Chiral XY chain in the potential (1 − cos x) + 0.4(1 − cos 2x)

An infinite classical chain has planar spins at angles xᵢ, and H = Σ [W(xᵢ₊₁ − xᵢ) + V(xᵢ)], with W(d) = 1 − cos(d − a) and V(x) = (1 − cos x) + 0.4(1 − cos 2x). Bound the least energy per site, E₀, over all configurations and mean twists, for a = 35°, 55°, 85°, 125°, 135° and 155°.

Bounds are rounded outwards (lower ones down, upper ones up). Gaps come from the printed bounds.

Give the link from x to y the energy W(y − x) + (V(x) + V(y))/2 + u(y) − u(x). For any bounded u the last two terms telescope, so the cheapest link bounds E₀ from below. The symmetry (x, y) → (−y, −x) allows an odd u, so take u = Σ bₘ sin mx, with m = 1 to n. A linear program chooses the bₘ, and interval arithmetic on a refined grid, with a bound on the curvature between its points, proves each minimum. By periodicity only |y − x − a| ≤ π matters.

For a = 35°, the trial state, from a search of periodic ones, has every x = 0°. It gives E₀ ≤ 0.18085. With u = 0 a cheapest link runs from about −11° to 11°, and changes sin x by 0.38, which a chain cannot do on average. Percentages are relative to the upper bound.

n | bₘ | lower bound | gap
0 | – | 0.0729 | 60%
1 | 0.58 | 0.18083 | 0.011%

For a = 55°, the trial state has every x = 0°. It gives E₀ ≤ 0.42643, while states with mean steps of 51.4° and 60° lie 109% and 127% higher (such comparisons use unrounded energies, and omit rivals with periods over 7 sites, which can lie closer or slightly lower). With u = 0 a cheapest link runs from about −17° to 17°, and changes sin x by 0.58.

n | bₘ | lower bound | gap
0 | – | 0.178 | 58%
1 | 0.82 | 0.42642 | 0.0023%

For a = 85°, the trial state has every x = 0°. It gives E₀ ≤ 0.91285, while states with mean steps of 51.4° and 60° lie 14% and 16% higher. With u = 0 a cheapest link runs from about −26° to 26°, and changes sin x by 0.88.

n | bₘ | lower bound | gap
0 | – | 0.416 | 54%
1 | 0.8 | 0.8887 | 2.6%
2 | 0.8, 0.1 | 0.91283 | 0.0022%

For a = 125°, the trial state takes x = 32.3°, 180°, 327.7° and repeats 360° further on, a mean step of 120°. It gives E₀ ≤ 1.14244, while states with mean steps of 102.9° and 144° lie 5.5% and 8.2% higher. With u = 0 a cheapest link runs from about −40° to 40°, and changes sin x by 1.3.

n | bₘ | lower bound | gap
0 | – | 0.857 | 25%
1 | 0.222 | 1.1247 | 1.6%
2 | 0.3107, −0.0436 | 1.14231 | 0.011%

For a = 135°, the trial state takes x = 30.6°, 180°, 329.4° and repeats 360° further on, a mean step of 120°. It gives E₀ ≤ 1.15899, while states with mean steps of 144° and 154.3° lie 2.8% and 5.2% higher. With u = 0 a cheapest link runs from about −43° to 43°, and changes sin x by 1.4.

n | bₘ | lower bound | gap
0 | – | 0.984 | 15%
1 | 0.1 | 1.0828 | 6.6%
2 | 0.24, −0.08 | 1.1369 | 1.9%
3 | 0.364, −0.084, −0.066 | 1.15251 | 0.56%
5 | not listed | 1.15879 | 0.017%

For a = 155°, the trial state takes x = 0°, 180° and repeats 360° further on, a mean step of 180°. It gives E₀ ≤ 1.09370, while states with mean steps of 154.3° and 144° lie 4.8% and 6.9% higher. With u = 0 a cheapest link runs from about 3° to 163°, and changes sin x by 0.24.

n | bₘ | lower bound | gap
0 | – | 1.0178 | 6.9%
1 | 0.08 | 1.0270 | 6.1%
2 | 0.07, −0.14 | 1.0831 | 0.97%
3 | 0.28, −0.21, −0.09 | 1.09356 | 0.013%

The lower bounds took 3 s.